Extinction rate of a population with infection, death by isolation and triplet annihilation

Each site of an infinite chain is empty (0) or holds a particle (1). Strings of adjacent sites change as follows:
1 → 0 at rate 1
10 → 11 and 01 → 11 at rate 0.5 each
010 → 000 at rate 0.25
111 → 000 at rate 1.5
Bound the gap α above the empty state: the supremum of the rates at which the mean particle number decays exponentially from every finite start.

Bounds are rounded outwards (lower ones down, upper ones up). Percentages come from the printed bounds.

Let [w] count the occurrences of a pattern w, with * for any site, and let a prime denote the expected rate of change. Empty sites can be eliminated, as in [10] = [1] − [11]. Then
[1]′ = −0.25[1] − 0.5[11] − 4.75[111]
[11]′ = [1] − 3[11] + [1*1] − 4[111] − 3[1111]
[1*1]′ = [11] − 2.5[1*1] − 2[111] + [1**1] − 0.25[1*11] − 0.25[11*1] − 3.5[1111] − 1.5[1*111] − 1.5[111*1]
[111]′ = [11] + [1*1] − 6.5[111] + 0.5[1*11] + 0.5[11*1] − 4[1111] − 3[11111]

Lower bounds. These equations need not close. It is enough to find a combination F, at least a multiple of the particle number, with F′ ≤ −γF in every finite configuration; then α ≥ γ.
- F = [1] has F′ = −0.25[1] − 0.5[11] − 4.75[111]. On the configurations 1, 11, 101, 111, 1001, 1011, 1101, 1111, −F′/F is 0.25, 0.50, 0.25, 2.17, 0.25, 0.42, 0.42, 3.00. In general −F′ − 0.25F = 0.5[11] + 4.75[111] ≥ 0, so α ≥ 0.25.
- F = 5[1] − [11] = 4[1] + [01] has F′ = −2.25[1] + 0.5[11] − [1*1] − 19.75[111] + 3[1111]. On the configurations 1, 11, 101, 111, 1001, 1011, 1101, 1111, −F′/F is 0.45, 0.44, 0.55, 2.04, 0.45, 0.52, 0.52, 2.71. In general −F′ − 0.44F = 0.02[1] + 0.03[010] + [101] + 17.72[111] + 3[0111] ≥ 0, so α ≥ 0.44.
- F = 15[1] − 5[11] − 3[1*1] − [111] = 6[1] + 6[01] + 3[001] + 4[011] has F′ = −8.75[1] + 3.5[11] + 1.5[1*1] − 38.75[111] − 3[1**1] + 0.25[1*11] + 0.25[11*1] + 29.5[1111] + 4.5[1*111] + 4.5[111*1] + 3[11111]. On the configurations 1, 11, 101, 111, 1001, 1011, 1101, 1111, −F′/F is 0.58, 0.56, 0.59, 1.82, 0.68, 0.65, 0.65, 1.95. In general −F′ − 0.56F = 0.53[101] + 0.14[111] + 0.35[0010] + 32.75[0111] + 3[1001] + 2.4[1011] + 4.5[00111] + 2.75[01101] + 12[01111] + 1.75[11100] ≥ 0, so α ≥ 0.56.

Upper bounds. Ending the process once its particles span more than 3 sites only speeds the decay. The shapes 1, 11, 101, 111 then have the generator G = [[−2.25,1,0,0], [2,−3,0,1], [2.5,0,−4.5,1], [0,2,1,−5.5]]. The vector f = (9, 12, 8, 7) has −Gf = (8.25, 11, 6.5, 6.5) ≤ 0.929f, so α ≤ 0.929. Widths 2, 4, 6, 9, 12 with f optimized give 1.17, 0.822, 0.7789, 0.77135, 0.770841 (the last in 5 s).

An F with F′ ≥ −γF likewise gives α ≤ γ. Linear programs over the patterns up to each length, verified in integers, give:
length | α ≥ | α ≤ | seconds
1 | 0.250 | 5.50 | 0.2
2 | 0.445 | 1.81 | 0.2
3 | 0.569 | 1.37 | 0.2
4 | 0.755 | 0.910 | 0.2
5 | 0.7676 | 0.817 | 0.4
6 | 0.77023 | 0.787 | 0.7
8 | 0.770790 | 0.7731 | 26

So 0.770790 ≤ α ≤ 0.770841, a width of 0.0066% of the upper bound. Counts of single sites reach 32% of the upper bound.